The zero-point energy of springs on an open chain of three sites

Each site has a position x and a momentum p = −i∂/∂x. Enclose the lowest eigenvalue E₀ of
  (a) 2H = Σ pᵢ² + x₁² + x₂² + x₃² + 2(x₁ − x₂)² + 2(x₂ − x₃)²
  (b) 2H = Σ pᵢ² + 3x₁² + 4x₂² + 3x₃² + 2(x₁ − x₂)² + 2(x₂ − x₃)²
  (c) 2H = Σ pᵢ² + 4x₁² + 4x₂² + 4x₃² + (x₁ − x₂)² + (x₂ − x₃)²
  (d) 2H = Σ pᵢ² + x₁² + x₂² + x₃² + (x₁ − x₂)² + (x₂ − x₃)²

Bounds are rounded outwards (lower ones down, upper ones up), and the rounded matrix W has its diagonal lowered where the proof needs it. Percentages come from the rounded numbers as printed.

(a) The potential is xᵀKx/2, with K = [[3, −2, 0], [−2, 5, −2], [0, −2, 3]]. Dropping the springs gives E₀ ≥ 3/2 = 1.5, and a product of Gaussians gives E₀ ≤ ½Σ√Kᵢᵢ = √3 + √5/2 ≤ 2.8501. The exact answer is ½ tr √K, so let W be a rounded, symmetric √K. With A = ∇ + Wx and R = K − W², 2H = A†·A + ΣWᵢᵢ + xᵀRx. If R is diagonally dominant then R ⪰ 0, and ½ tr W is a lower bound. The energy of the state exp(−xᵀWx/2) exceeds that by ¼ tr(RW⁻¹), which is at most (tr R)/(4w) if W ⪰ w > 0.

Keeping only the diagonal and the bonds, take W = [[1.5, −0.5, 0], [−0.5, 2, −0.5], [0, −0.5, 1.5]].
Then R = [[0.5, −0.25, −0.25], [−0.25, 0.5, −0.25], [−0.25, −0.25, 0.5]], whose diagonal dominates by 0, 0, 0. So E₀ ≥ 2.5. Gershgorin's discs give w = 1, and E₀ ≤ 2.5 + 1.5/(4·1) = 2.875, which does not improve on the earlier upper bound.

Take W = [[1.6, −0.55, −0.1], [−0.55, 2.05, −0.55], [−0.1, −0.55, 1.6]].
Then R = [[0.1275, −0.0475, 0.0175], [−0.0475, 0.1925, −0.0475], [0.0175, −0.0475, 0.1275]], whose diagonal dominates by 0.0625, 0.0975, 0.0625. So E₀ ≥ 2.625. Gershgorin's discs give w = 0.95, and E₀ ≤ 2.625 + 0.4475/(4·0.95) = 4169/1520 ≤ 2.7428.

Hence 2.625 ≤ E₀ ≤ 2.7428, a gap of 9.5% of the upper bound on what the springs add (2.7428 − 1.5 = 1.2428). Numerically (uncertified) E₀ ≈ 2.6889, so the lower bound has 54% of the slack.

(b) Now K = [[5, −2, 0], [−2, 8, −2], [0, −2, 5]]. Without springs, E₀ ≥ 1 + √3 ≥ 2.7320, and a product of Gaussians gives E₀ ≤ ½Σ√Kᵢᵢ = √2 + √5 ≤ 3.6503.

Take W = [[2.1, −0.4, 0], [−0.4, 2.7, −0.4], [0, −0.4, 2.1]].
Then R = [[0.43, −0.08, −0.16], [−0.08, 0.39, −0.08], [−0.16, −0.08, 0.43]], whose diagonal dominates by 0.19, 0.23, 0.19. So E₀ ≥ 3.45. Gershgorin's discs give w = 1.7, and E₀ ≤ 3.45 + 1.25/(4·1.7) = 2471/680 ≤ 3.6339.

Take W = [[2.18, −0.4, −0.04], [−0.4, 2.74, −0.4], [−0.04, −0.4, 2.18]].
Then R = [[0.086, −0.048, 0.0144], [−0.048, 0.1724, −0.048], [0.0144, −0.048, 0.086]], whose diagonal dominates by 0.0236, 0.0764, 0.0236. So E₀ ≥ 3.55. Gershgorin's discs give w = 1.74, and E₀ ≤ 3.55 + 0.3444/(4·1.74) ≤ 3.5995.

Hence 3.55 ≤ E₀ ≤ 3.5995, a gap of 5.7% of the upper bound on what the springs add (3.5995 − 2.732 = 0.8675). Numerically E₀ ≈ 3.5835, so the lower bound has 68% of the slack.

(c) Now K = [[5, −1, 0], [−1, 6, −1], [0, −1, 5]]. Without springs, E₀ ≥ 3, and a product of Gaussians gives E₀ ≤ ½Σ√Kᵢᵢ = √5 + √6/2 ≤ 3.4609.

Take W = [[2.2, −0.2, 0], [−0.2, 2.4, −0.2], [0, −0.2, 2.2]].
Then R = [[0.12, −0.08, −0.04], [−0.08, 0.16, −0.08], [−0.04, −0.08, 0.12]], whose diagonal dominates by 0, 0, 0. So E₀ ≥ 3.4. Gershgorin's discs give w = 2, and E₀ ≤ 3.4 + 0.4/(4·2) = 3.45.

Take W = [[2.2, −0.22, −0.02], [−0.22, 2.42, −0.22], [−0.02, −0.22, 2.2]].
Then R = [[0.1112, 0.012, 0.0396], [0.012, 0.0468, 0.012], [0.0396, 0.012, 0.1112]], whose diagonal dominates by 0.0596, 0.0228, 0.0596. So E₀ ≥ 3.41. Gershgorin's discs give w = 1.96, and E₀ ≤ 3.41 + 0.2692/(4·1.96) ≤ 3.4444.

Hence 3.41 ≤ E₀ ≤ 3.4444, a gap of 7.7% of the upper bound on what the springs add (3.4444 − 3 = 0.4444). Numerically E₀ ≈ 3.4409, so the lower bound has 90% of the slack.

(d) Now K = [[2, −1, 0], [−1, 3, −1], [0, −1, 2]]. Without springs, E₀ ≥ 3/2 = 1.5, and a product of Gaussians gives E₀ ≤ ½Σ√Kᵢᵢ = √2 + √3/2 ≤ 2.2803.

Take W = [[1.3, −0.3, 0], [−0.3, 1.6, −0.3], [0, −0.3, 1.3]].
Then R = [[0.22, −0.13, −0.09], [−0.13, 0.26, −0.13], [−0.09, −0.13, 0.22]], whose diagonal dominates by 0, 0, 0. So E₀ ≥ 2.1. Gershgorin's discs give w = 1, and E₀ ≤ 2.1 + 0.7/(4·1) = 2.275.

Take W = [[1.36, −0.34, −0.04], [−0.34, 1.64, −0.34], [−0.04, −0.34, 1.36]].
Then R = [[0.0332, 0.0064, −0.0068], [0.0064, 0.0792, 0.0064], [−0.0068, 0.0064, 0.0332]], whose diagonal dominates by 0.02, 0.0664, 0.02. So E₀ ≥ 2.18. Gershgorin's discs give w = 0.96, and E₀ ≤ 2.18 + 0.1456/(4·0.96) = 5323/2400 ≤ 2.2180.

Hence 2.18 ≤ E₀ ≤ 2.2180, a gap of 5.3% of the upper bound on what the springs add (2.218 − 1.5 = 0.718). Numerically E₀ ≈ 2.2071, so the lower bound has 71% of the slack.